A moment bootstrap for the extended Hubbard model on a chain with four-rings, hexagons and five sites per cell at n = 3/10

Spin-½ electrons move on an infinite one-dimensional lattice with sites A, B, C, D and E in each cell. Each cell's bonds, with the far end's cell offset in brackets, are of four types:
  α: A–D, B–D
  β: A–E, B–E
  γ: C–E
  δ: D–E(1), E–D(1)
Coordination numbers are 2 for A and B, 1 for C, 4 for D, and 5 for E.

  H = Σ_bonds [−t T_ij + V n_i n_j] + Σ_sites U d_i,

with T_ij = Σ_σ (c†_iσ c_jσ + h.c.), n_i = n_i↑ + n_i↓ and d_i = n_i↑ n_i↓. Here t = 1, V = −0.5 and U = 1. There are n = 3/10 electrons per site, or 3/2 per cell, and e is the ground-state energy per site. Which families of operators raise the lower bound on e most?

Bounds on e are rounded outwards (lower ones down, upper ones up). Gaps and percentages come from the rounded bounds.

For any operators O_a, the matrix ⟨O_a† O_b⟩ is positive semidefinite. The expectation values (moments) of a ground state averaged over the symmetries of H obey this. So the least energy of all symmetric moments that do, and that have the given density, is a lower bound, which a sum of squares certifies. Sites are named by position, so B1 is site B of cell 1. The equations of motion
  [c↑(A0), H] = n↓(A0) c↑(A0) − [c↑(D0) + c↑(E0)] − 0.5 [n(D0) + n(E0)] c↑(A0),
  [c↑(C0), H] = n↓(C0) c↑(C0) − c↑(E0) − 0.5 n(E0) c↑(C0),
  [c↑(D1), H] = −[c↑(E0) + c↑(A1) + c↑(B1) + c↑(E2)] + n↓(D1) c↑(D1) − 0.5 [n(E0) + n(A1) + n(B1) + n(E2)] c↑(D1)
suggest which O to try.

Positive density matrices on single bonds, kept throughout, give e ≥ −1.05173. At that optimum the amplitudes g = ⟨c†_i↑ c_j↑⟩ around site E have Σg² = 2 × 0.166² + 0.081² + 2 × 0.254² ≈ 0.191, within Pauli's limit ⟨n↑⟩(1 − ⟨n↑⟩) = 0.268 × 0.732 ≈ 0.196. Operators are taken from windows: those of radius 0 and 1, counted in bonds, around the sites A0 B0 C0 D0 E0 D1 hold 6 and 12 sites. Taking as O every c_i and c†_i in the largest window gives −0.94899. That optimum has Σg² = 2 × 0.147² + 0.096² + 2 × 0.182² ≈ 0.119. The site is empty, spin up, spin down or doubly occupied with probabilities 0.5953, 0.14775, 0.14775 and 0.1092, for which Cauchy–Schwarz allows 0.14775(√0.5953 + √0.1092)² ≈ 0.179. Adding b_iσ = (2n_i,−σ − 1)c_iσ gives −0.92062.

Upper bounds come from trial states. Uncorrelated sites, filled at random so as to minimize just the on-site terms, have energy −0.063. A Hartree–Fock state with no appreciable local spins and about equal densities on equivalent sites gives e ≤ −0.82450. Matrix-product states of bond dimension 16, 40 and 100 give e ≤ −0.79593, −0.81373 and −0.81734. A gap is the distance from a lower bound to −0.82450, relative to the energy −0.063 + 0.82450 = 0.76150 gained over the uncorrelated sites.

Each round now tries every remaining family and keeps the best. One-site operators fill the window of radius 1, and the others that of radius 0, which has 6 bonds. Here a pair i, j is a bond; a triple i, j, k is any three connected sites; l is two bonds from i; ñ_i = n_i − 1; S is the spin. Adjoints and all spin components are included. The 3-site ρ is the density matrix of the sites A0 C0 E0 and A0 D0 E1. A ground state also has ⟨[H, O]⟩ = 0, which is tried for number-conserving O of low degree whose equation needs no new moments. Trials above a size limit were skipped. Each entry is the rise of the rounded lower bound, in percent of the distance 0.09612 from −0.92062 to the upper bound, and 0 stands for anything under 0.05.
family | new moments at first | round 1 | round 2 | round 3 | round 4 | round 5
{n_i, n_i², S_i, c†_i c_j} | 216 | 17.5 | 4.0 | 0.1 | 0.1 | not tried
{c_i c_i, c_i c_j} | 69 | 0 | 0.2 | 0.1 | 0 | not tried
ñ_i c_j | 154 | 21.7 | kept | kept | kept | kept
S_i c_j | 164 | 11.8 | 8.9 | 4.4 | 2.2 | kept
c†_i c_j c_j | 150 | 1.8 | 3.6 | 3.0 | 1.5 | not tried
S_i S_j | 19 | 0 | 0 | 0 | 0 | not tried
ñ_i ñ_j | 14 | 0 | 0 | 0 | 0 | not tried
{c†_i b_j, b†_i b_j} | 183 | 0.2 | 0.2 | 0 | 0 | not tried
S_i b_j | 164 | 5.2 | 2.4 | 2.0 | not tried | not tried
c†_i c_j c_k | 801 | 7.9 | 15.4 | kept | kept | kept
c†_i c_l | 53 | 0 | 0 | 0 | 0 | 0
ñ_i c_l | 180 | 0 | 11.0 | 4.5 | kept | kept
3-site ρ | 148 | 7.7 | 3.6 | 0.5 | 0.1 | not tried
⟨[H, O]⟩ = 0 | 0 | no equations | 1.4 | 1.0 | 0.9 | 0.7
Once ñ_i c_j is in, the gain from ñ_i c_l grows from 0% to 11.0%. Most of what {n_i, n_i², S_i, c†_i c_j} offered in round 1 is also supplied by ñ_i c_j.

In the ladder each row adds to those above it. The last columns are some uncertified means at one optimum. Sums and limits use their unrounded values.
added | moments | largest matrix | seconds for this solve alone | lower bound | gap | T_ij on α | T_ij on δ | S_i·S_j on α | S_i·S_j on β | S_i·S_j on δ | Σg² | its Cauchy–Schwarz limit
bonds only | 48 | 4 | <0.1 | −1.05173 | 30% | 0.635 | 1.016 | −0.090 | −0.097 | −0.221 | 0.191 | 0.182
c_i | 69 | 12 | <0.1 | −0.94899 | 16% | 0.528 | 0.729 | −0.153 | −0.153 | −0.222 | 0.119 | 0.179
b_i | 124 | 24 | <0.1 | −0.92062 | 13% | 0.501 | 0.801 | −0.053 | −0.049 | −0.207 | 0.125 | 0.193
ñ_i c_j | 278 | 36 | 0.1 | −0.89981 | 9.9% | 0.488 | 0.791 | −0.042 | −0.043 | −0.130 | 0.125 | 0.202
c†_i c_j c_k | 1152 | 90 | 4 | −0.88501 | 7.9% | 0.479 | 0.817 | −0.028 | −0.029 | −0.120 | 0.128 | 0.204
ñ_i c_l | 1424 | 104 | 5 | −0.88065 | 7.4% | 0.472 | 0.817 | −0.026 | −0.029 | −0.121 | 0.129 | 0.204
S_i c_j | 1591 | 116 | 6 | −0.87856 | 7.1% | 0.470 | 0.817 | −0.025 | −0.029 | −0.100 | 0.130 | 0.205
⟨[H, O]⟩ = 0 | 1591 | 116 | 8 | −0.87790 | 7.0% | 0.471 | 0.827 | −0.025 | −0.028 | −0.102 | 0.130 | 0.206
A spin with five neighbours has Σ_j S_i·S_j ≥ −1.75. In the row 'c_i', site E holds a spin with probability 0.296, which allows −0.518, yet the sum is −0.783. The later rows respect this to 0.01 at that site.

From the bound −0.87790 after round 5, leaving out c_i costs 0.12369; ñ_i c_j costs 0.01010; c†_i c_j c_k costs 0.00544; b_i costs 0.00426; ñ_i c_l costs 0.00225; S_i c_j costs 0.00193; ⟨[H, O]⟩ = 0 costs 0.00066.

The gap 0.05340 of the best bound splits among the terms of H by the difference of their uncertified means:
term | coefficient per site | mean in the bound | in the best trial state | part of the gap
d_i on A and B | 0.4 | 0.0064 | 0.0092 | 0.0011
d_i on D | 0.2 | 0.0614 | 0.0543 | −0.0014
n_i n_j on α bonds | −0.2 | 0.0865 | 0.0615 | 0.0050
T_ij on β bonds | −0.4 | 0.5303 | 0.5577 | −0.0110
n_i n_j on β bonds | −0.2 | 0.0865 | 0.0700 | 0.0033
T_ij on γ bonds | −0.2 | 0.3951 | 0.4269 | −0.0064
T_ij on δ bonds | −0.4 | 0.8269 | 0.7254 | 0.0406
n_i n_j on δ bonds | −0.2 | 0.3067 | 0.1993 | 0.0215
Four smaller terms, not listed, make up 0.0006. These approximate parts add up to 0.0533.

Result: −0.87790 ≤ e ≤ −0.82450, a gap of 7.0%.